The vertical singlet–triplet gap of 1,4-dinitrobenzene, by partitioning

1,4-Dinitrobenzene, C₆H₄N₂O₄, has the SMILES O=[N+]([O-])c1ccc([N+](=O)[O-])cc1, whose order numbers its heavy atoms. It is held planar, with these (y, z) in Å and their images under y → −y and z → −z: O1 (1.09, 3.41), N2 (0, 2.84), C4 (0, 1.37), C5 (1.22, 0.70). Hydrogens lie on the outer bisectors, with C–H = 1.09 Å. Ĥ is the Coulomb Hamiltonian of 8 of its 14 valence π electrons (78 electrons in all are frozen) in 9 orbitals: π₄² π₅² π₆² π₇² of Hartree–Fock (RHF) in 6-31G, and the 5 virtual π combinations closest to the STO-3G space. Its rounded integrals define a finite-basis problem, not the continuum one. Energies are in mEh, with totals counted from E(RHF) = −637.317 Eh. The Fock levels are π₄ −467, π₅ −467, π₆ −428 (32% each on C4 and C7), π₇ −404, π₈ 33 (12% each on N2 and N8), π₉ 94 (21% each on N2 and N8), π₁₀ 158, π₁₁ 202 (22% each on C4 and C7) and π₁₂ 387. Percentages are uncertified weights of orbitals on atoms and, below, of vectors in excitations i → a of the RHF determinant (only the largest are listed). The active orbitals are then relaxed to minimize the mean energy of the two states below (CASSCF), and keep their names.

Bound G = E(triplet) − E(singlet) between the lowest states of each spin in these orbitals (labels in D₂h), from growing sets of perturbatively selected configurations. Bounds are rounded outwards. Widths are taken from the printed bounds; other table entries, intermediate steps and diagnostics use unrounded values.

As an exception, the bounds on G come from the printed bounds on the two energies. The Ritz bound U is rounded up.

Each set starts from the heaviest configuration in its spin's lowest state, as found by an untimed diagonalization. The kept configurations give a Ritz bound U, with residual r. Replacing Ĥ's block among the others by anything smaller gives a lower bound, as a small Schur complement. Two choices are a flat floor q, and a scaled diagonal U + κ(D − U), with D each configuration's mean energy. The best q and κ are found from that whole block, and proved by Cholesky factorizations. For small r, the scaled bound is usually about U − e₂/κ, where e₂ = Σr²/(D − U) is the second-order correction.

The singlet (1368 ¹Ag states) starts from RHF's occupations. Its largest second-order terms are 21.2 (π₄ π₅ → π₈ π₉), 11.3 (π₇² → π₁₀²) and 8.11 (π₆ π₇ → π₁₀ π₁₁). With a residual norm of 290.10 and q = 105, the flat bound is 54.50 − √(50.50² + 290.10²) ≈ −240.0.
kept | ms | U | ‖r‖ | q | flat bound | e₂ | κ | scaled bound | state that limits κ
1 | 680 | 4.1 | 290 | 105 | −240.0 | 111 | 0.12 | −243.0 | 19% π₄ π₅ → π₈ π₉
6 | 650 | −30.3 | 273 | 175 | −274.6 | 91.2 | 0.27 | −267.7 | 11% π₅² → π₉²
26 | 610 | −102.7 | 152 | 196 | −185.8 | 18.2 | 0.34 | −160.4 | 18% π₄ π₅ π₇ → π₉² π₁₀
91 | 590 | −118.3 | 94.0 | 308 | −145.6 | 5.76 | 0.36 | −138.2 | 17% π₄ π₅ π₇ → π₉² π₁₀
253 | 810 | −123.7 | 45.6 | 349 | −129.7 | 1.14 | 0.50 | −126.4 | 6.1% π₅ π₆² → π₈² π₁₀
616 | 1500 | −124.90 | 15.5 | 555 | −125.31 | 0.113 | 0.56 | −125.13 | 15% π₅ π₆² → π₈² π₁₀
With 253 kept, the scaled bound is 1.4 under the uncertified −125.026, and the flat one 4.7. Plain U − e₂ is no bound: with 1 kept it gives −106.9, above that −125.026.

The triplet (1900 ³B₂u states) starts from π₄ → π₈. Left outside is a state that is 55% π₇ → π₈, too low for a useful κ. With a residual norm of 285.95 and q = 65, the flat bound is 149.46 − √(84.46² + 285.95²) ≈ −149.
kept | ms | U | ‖r‖ | q | flat bound | e₂ | κ | scaled bound | state that limits κ
1 | 940 | 234.0 | 286 | 65 | −148.7 | – | – | – | 55% π₇ → π₈
7 | 2000 | 77.5 | 242 | 130 | −143.1 | 69.7 | 0.14 | −114.9 | 67% π₆ → π₁₀
32 | 1800 | 28.8 | 176 | 131 | −123.3 | 31.5 | 0.23 | −77.5 | 58% π₆ → π₁₀
119 | 1400 | −1.5 | 101 | 137 | −197.2 | 7.36 | 0.29 | −101.5 | 62% π₆ → π₁₀
332 | 1500 | −8.7 | 48.1 | 205 | −134.2 | 1.44 | 0.45 | −13.3 | 5.5% π₄ π₅ π₆ π₇ → π₉² π₁₀²
857 | 3400 | −10.31 | 16.7 | 677 | −10.77 | 0.151 | 0.53 | −10.63 | 8.3% π₄² π₇² → π₈ π₉ π₁₀ π₁₁
With 332 kept, the scaled bound is 2.8 under the uncertified −10.482, and the flat one 120. Plain U − e₂ is no bound: with 7 kept it gives 7.8, above that −10.482. Ignoring the signs outside the kept 332, as Gershgorin's discs do, would cut κ from 0.45 to −0.44.

Factorizations show that no other symmetry of either spin in this space falls below its bound. Row by row, with the better lower bound, G lies in [−152.8, 474.0], [−84.6, 345.2], [25.2, 189.2], [16.8, 136.7], [110.4, 117.7] and [114.27, 114.82]. The last is [3.109, 3.125] eV, with a width of 0.48% of the uncertified |G| = 114.5 mEh. In this space the singlet is lower, as row 3 is the first to show.